Random springs in a harmonic fcc lattice: the zero-point energy

Atoms of mass 1 (A) and 2 (B) on an infinite fcc lattice with alternating (001) layers of A and B atoms move in three dimensions. A spring along the unit vector d costs ½K(d·(x_i − x_j))², with K = 1 to first neighbours (6 springs per atom). Independently, with probability 3/4, each spring has its stiffness multiplied by 9.
Bound the quantum ground-state energy per atom, e, with ħ = 1.

Bounds and ranges, including those in percent, are rounded outwards (lower ends down, upper ends up). Gaps and other percentages come from the printed bounds.

Let ξ = 1 or 9 be the factor on a spring's stiffness, so that ξ_k = ⟨ξᵏ⟩ = 7, 61, 547, 4921. With D the force-constant matrix in mass-weighted coordinates, e = ½ tr √D per atom. This is 2.4702 to 2.4710 if every ξ = 1, and 7.4107 to 7.4130 if every ξ = 9. It is jointly concave in the ξ's and, as a trace norm, jointly convex in their square roots. By Jensen's inequality, the uniform crystal with ξ = 7 gives e ≤ 6.538, and that with ξ = 25/4 = ⟨√ξ⟩² gives e ≥ 6.175. The latter is also the energy of two pure domains, up to rounding.

At most μ₀ = 3 modes per atom can have ω > 0. The moments μ_k = tr Dᵏ per atom are sums over closed walks on the springs. Staying on one has the weight K(1/m_i + 1/m_j), and stepping to another at the same atom ±K/m times the cosine of their angle. Using one spring j times brings a factor ξ_j:
μ₁ = 9ξ₁ = 63
μ₂ = 14ξ₂ + (45/2)ξ₁² = 3913/2
μ₃ = (45/2)ξ₃ + 108ξ₁ξ₂ + (171/4)ξ₁³ = 292347/4
μ₄ = (149/4)ξ₄ + 237ξ₁ξ₃ + (2009/16)ξ₂² + (3583/8)ξ₁²ξ₂ + (719/16)ξ₁⁴ = 24036733/8

Now 2e sums ω over the modes, and μ_k sums ω²ᵏ. By Hölder's inequality, e ≤ ½√(μ₀μ₁) ≤ 6.874 and e ≥ ½√(μ₁³/μ₂) ≥ 5.652. Polynomials that are nonnegative for ω ≥ 0 and have no odd power beyond ω, summed over the modes, do better:
(ω − 3)²(ω − 6)²(ω² + 18ω + 99) = ω⁶ − 108ω⁴ + 6075ω² − 26244ω + 32076 ≥ 0, so 52488e ≤ 32076μ₀ + 6075μ₁ − 108μ₂ + μ₃, or e ≤ 6.492.
ω(ω − 4)²(ω − 7)²(149ω³ + 3278ω² + 25589ω + 74536) = 149ω⁸ − 20154ω⁶ + 987029ω⁴ − 25852400ω² + 58436224ω ≥ 0, so 116872448e ≥ 25852400μ₁ − 987029μ₂ + 20154μ₃ − 149μ₄, or e ≥ 6.185.

Such polynomials with n double roots need the moments up to μ_2n, and the best roots are Gauss nodes. The moments are exact, from an expansion in the fluctuations of ξ with the listed number of terms.
n | μ_2n/μ_(2n−1) | terms | e ≥ | e ≤ | gap/upper bound | seconds from n − 1 to n
2 | 41.1 | 7134 | 6.204 | 6.483 | 4.3% | 0.02
3 | 45.2 | 154290 | 6.334 | 6.435 | 1.6% | 0.6
4 | 47.4 | 3213074 | 6.379 | 6.423 | 0.69% | 15
In all, 6.379 ≤ e ≤ 6.423.

The random mixture lies 3.2% to 4.1% above two pure domains. At other probabilities, with n = 3 or the domains for the lower bound:
probability | μ₁ | μ₂ | e ≥ | e ≤ | excess over domains
0.1 | 16.2 | 198.9 | 2.964 (domains) | 3.114 | at most 5.1%
0.25 | 27 | 496.5 | 3.792 | 3.989 | 2.3% to 7.7%
0.5 | 45 | 1136.5 | 5.140 | 5.302 | 4.0% to 7.4%
0.9 | 73.8 | 2534.9 | 6.971 | 7.044 | 0.7% to 1.9%